A lower bound on the ³D° energy of Ba⁵⁰⁺, starting from three moments of the distance between electrons

In Ba⁵⁰⁺, N = 6 electrons move around a fixed nucleus of charge Z = 56. In atomic units their nonrelativistic Hamiltonian is H = Σ h_i + Σ 1/r_ij, with h = −½∇² − Z/r and the second sum over the 15 pairs. We bound E, the lowest energy with total spin S = 1, orbital angular momentum L = 2 and odd parity, in the continuum and not just in a basis set. H conserves those and the z components of S and L, so we fix them all. States and levels of H always mean those of this sector. Working is shown rounded, but the final bounds have been verified in interval arithmetic from the exact integrals. Bounds on E are rounded outwards, and the windows between them come from the printed numbers. Some other working uses unrounded values, so its last digits may not match, and a number printed as zero may only be small.

Shells and pairs
The levels of h are −Z²/2n², which is −1568 for the K shell (1s) and −392 for the L shell (2s and 2p). Call everything orthogonal to them external, or X. There h ≥ −Z²/18 = −174.2. The lowest occupation of the shells is K²L⁴, with a one-electron energy of −(3/2)Z² = −4704. Its only ³D° term comes from the configuration 1s² 2s 2p³.

The mean of any function of r₁₂ in a pair state is a combination of the direct and exchange radial integrals F^k and G^k of its k-th Legendre component. For Z = 1 these are:
integral | r₁₂ | 1/r₁₂ | 1/r₁₂²
F⁰(1s,1s) | 35/16 | 5/8 | 2/3
F⁰(1s,2s) | 1007/162 | 17/81 | 0.09007
G⁰(1s,2s) | −896/19683 | 16/729 | 512/10935
F⁰(1s,2p) | 2549/486 | 59/243 | 0.08833
G¹(1s,2p) | −896/2187 | 112/2187 | 256/3645
F⁰(2s,2s) | 2167/256 | 77/512 | 4/105
F⁰(2s,2p) | 2001/256 | 83/512 | 17/420
G¹(2s,2p) | −837/256 | 45/512 | 3/56
F⁰(2p,2p) | 1815/256 | 93/512 | 11/210
F²(2p,2p) | −165/256 | 45/512 | 2/21

They scale as 1/Z, Z and Z². Here are the pair states at Z = 56, with the mean number of pairs that the ³D° term has in each.
pair | number | integrals | ⟨r₁₂⟩ | ⟨1/r₁₂⟩ | ⟨1/r₁₂²⟩
1s² ¹S | 1 | F⁰ | 0.03906 | 35.00 | 2091
1s2s ¹S | 1/2 | F⁰ + G⁰ | 0.1102 | 12.98 | 429.3
1s2s ³S | 3/2 | F⁰ − G⁰ | 0.1118 | 10.52 | 135.6
1s2p ¹P° | 3/2 | F⁰ + (1/3)G¹ | 0.09122 | 14.55 | 350.4
1s2p ³P° | 9/2 | F⁰ − (1/3)G¹ | 0.09610 | 12.64 | 203.6
2s² ¹S | 0 | F⁰ | 0.1512 | 8.422 | 119.5
2s2p ¹P° | 1/2 | F⁰ + (1/3)G¹ | 0.1201 | 10.72 | 182.9
2s2p ³P° | 5/2 | F⁰ − (1/3)G¹ | 0.1590 | 7.438 | 70.93
2p² ¹S | 0 | F⁰ + (2/5)F² | 0.1220 | 12.14 | 283.7
2p² ³P | 3/2 | F⁰ − (1/5)F² | 0.1289 | 9.188 | 104.5
2p² ¹D | 3/2 | F⁰ + (1/25)F² | 0.1261 | 10.37 | 176.2
The pairs 2s² ¹S and 2p² ¹S have the same symmetry. The element between them, −G¹(2s,2p)/√3, is 0.03371 for r₁₂ and −2.842 for 1/r₁₂.

The upper bound
Summed over the pairs, the repulsion is 35.00 + (1/2)·12.98 + (3/2)·10.52 + (3/2)·14.55 + (9/2)·12.64 + (1/2)·10.72 + (5/2)·7.438 + (3/2)·9.188 + (3/2)·10.37 = 189.3, so the hydrogenic state has the energy −4514.7. With Z − q in place of Z in its orbitals, it has −(3/2)(Z² − q²) + 3.380(Z − q). That is least at q = 1.13, and gives E ≤ −4516.6. Hydrogenic orbitals with the separate charges 55.6 for 1s, 54.4 for 2s and 53.4 for 2p, made orthogonal in order of n, give E ≤ −4517.9.

A first lower bound
Bazley's inequality says that 1/r₁₂ ≥ Π(Π r₁₂ Π)⁻¹Π for any projector Π on pair states. For each pair we may choose Π according to where the other electrons are, since that commutes with everything that acts on the pair. Take Π to project on the KK, KL or LL pair states, whichever makes the number of K electrons 2. The resulting Hamiltonian conserves the occupation of the shells. With two K electrons, each pair within the K and L shells keeps a repulsion of 1/⟨r₁₂⟩. The exception is 2s² ¹S with 2p² ¹S, whose 2 × 2 matrix has to be inverted. That gives them 7.050 and 8.735, with −1.948 between them. All other pairs keep nothing.

In K²L⁴ the repulsion kept is 25.60 + (1/2)·9.075 + (3/2)·8.943 + (3/2)·10.96 + (9/2)·10.41 + (1/2)·8.325 + (5/2)·6.288 + (3/2)·7.758 + (3/2)·7.927 = 150.2, which gives an energy of −4553.8. In K²L³X, the K and L electrons must have spin 1/2 or 3/2. Of such terms, 1s² 2s² 2p with 1s² 2p³ ²P° keeps the least repulsion, 25.60 + 9.075 + 3·8.943 + (1/2)·10.96 + (3/2)·10.41 + 7.050 + (1/2)·8.325 + (3/2)·6.288 = 103.2 in 1s² 2s² 2p, likewise 112.9 in 1s² 2p³, and −1.6 between them. The lower eigenvalue of that matrix is 103.0. In the same way, each other occupation that occurs in the sector has a floor under its energy.
occupation | one-electron energy ≥ | lowest term | repulsion kept | floor
K²L³X | −4486.2 | 1s² 2s² 2p with 1s² 2p³ ²P° | 103.0 | −4383.2
K²L²X² | −4268.4 | 1s² 2s² with 1s² 2p² ¹S | 68.1 | −4200.3
KL⁵ | −3528.0 | – | 0 | −3528.0
KL⁴X | −3310.2 | – | 0 | −3310.2
KL³X² | −3092.4 | – | 0 | −3092.4
L⁵X | −2134.2 | – | 0 | −2134.2
L⁴X² | −1916.4 | – | 0 | −1916.4
Of the remaining occupations that symmetry doesn't rule out, K²LX³ has the lowest floor, −4007.1.
Every floor is higher, so E ≥ −4553.8.

Spending the spare energy
The other occupations have energy to spare, and we can trade it for more repulsion in the lowest one. Write V = 1/r₁₂, W = Π(Π r₁₂ Π)⁻¹Π and Q = 1 − Π. Bazley's inequality loses Δ = ΠVΠ − W. For any operator Y, expanding (1 − r₁₂Y)†V(1 − r₁₂Y) ≥ 0 gives V ≥ Y + Y† − Y†r₁₂Y. With Y = (1 − τ)W + τVΠ, that is V ≥ ΠVΠ − (1 − τ)²Δ + τ(QVΠ + ΠVQ). The last term takes the pair out of Π, and we remove it by completing a square with any κ > 0:
V ≥ ΠVΠ − (1 − τ)²Δ − τ²σ²/κ − κQ, where σ² = ΠV²Π − (ΠVΠ)².
The best τ is Δκ/(Δκ + σ²), which recovers τΔ. In return, a pair that is outside Π now attracts with strength κ. We use this only where the other electrons' shells are those of K²L⁴ less a pair in Π, with its own κ and τ for KK, KL and LL pairs, and keep Bazley's inequality elsewhere.

For example, 1s2p ³P° has Δ = 12.64 − 1/0.09610 = 2.23 and σ² = 203.6 − 12.64² = 43.8. For small κ a class of pairs recovers about κΔ²/σ². Q can be divided as well. Let a pair with both electrons external pay κ′ in place of κ. If σ′² is the share of σ² that comes from such states, then σ²/κ becomes (σ² − σ′²)/κ + σ′²/κ′. Finding σ′² takes further exact integrals, beyond the three moments. Summed over the pairs:
pairs | Δ | σ² | σ′² | Δ²/σ²
KK | 9.40 | 866 | 601 | 0.10
KL | 19.8 | 573 | 212 | 0.68
LL | 9.88 | 206 | 110 | 0.47

Each other occupation pays for every pair whose removal leaves the same shells as removing a pair from K²L⁴. Its spare energy, the height of its floor above −4553.8, has to cover both that payment and the gain in the bound.
occupation | spare energy | payment
K²L³X | 170.5 | 2κ_KL + 3κ_LL
K²L²X² | 353.4 | κ′_LL
KL⁵ | 1026 | 5κ_KK + 10κ_KL
KL⁴X | 1244 | κ_KK + 4κ_KL
KL³X² | 1461 | κ′_KL
L⁵X | 2420 | 5κ_KK
L⁴X² | 2637 | κ′_KK

The occupation with the least to spare for each payment is K²L³X. A unit of its spare energy buys at first 0.68/2 = 0.34 from KL pairs or 0.47/3 = 0.16 from LL pairs, if κ′ = κ. It pays nothing for KK pairs, so only the other occupations limit κ_KK. We optimize the prices in several forms, to two digits, and note which occupation has the least left over.
form | κ_KK | κ_KL | κ_LL | κ′_KK | κ′_KL | κ′_LL | least left over | gain
all equal | 30 | 30 | 30 | 30 | 30 | 30 | K²L³X | 18.2
only KK pairs | 200 | 0 | 0 | 200 | 0 | 0 | KL⁵ | 6.4
only KK and KL pairs | 71 | 65 | 0 | 71 | 65 | 0 | KL⁵ | 17.8
only KK and LL pairs | 200 | 0 | 52 | 200 | 0 | 52 | K²L³X | 13.5
κ′ = κ in each class | 110 | 42 | 21 | 110 | 42 | 21 | K²L³X | 21.8
all free | 110 | 43 | 19 | 2600 | 1400 | 320 | K²L³X | 27.5

The proof
KK pairs: σ²/κ is 265/110 + 601/2600 = 2.64, so take τ = 0.78 ≈ 9.40/(9.40 + 2.64). The loss is 0.22²·9.40 + 0.78²·2.64 = 2.06.
KL pairs: σ²/κ is 360/43 + 212/1400 = 8.53, so take τ = 0.70 ≈ 19.8/(19.8 + 8.53). The loss is 0.30²·19.8 + 0.70²·8.53 = 5.96.
LL pairs: σ²/κ is 96.3/19 + 110/320 = 5.41, so take τ = 0.65 ≈ 9.88/(9.88 + 5.41). The loss is 0.35²·9.88 + 0.65²·5.41 = 3.50.
So K²L⁴ keeps a repulsion of 189.3 − 11.5 = 177.8, for an energy of −4526.2. After paying, the lowest other floors are −4383.2 − 2·43 − 3·19 = −4526.2 for K²L³X, −4200.3 − 320 = −4520.3 for K²L²X² and −1916.4 − 2600 = −4516.4 for L⁴X².

Result
−4526.3 ≤ E ≤ −4517.9. The window of 8.4 is 4.4% of the hydrogenic state's repulsion, where Bazley's inequality alone left 35.9.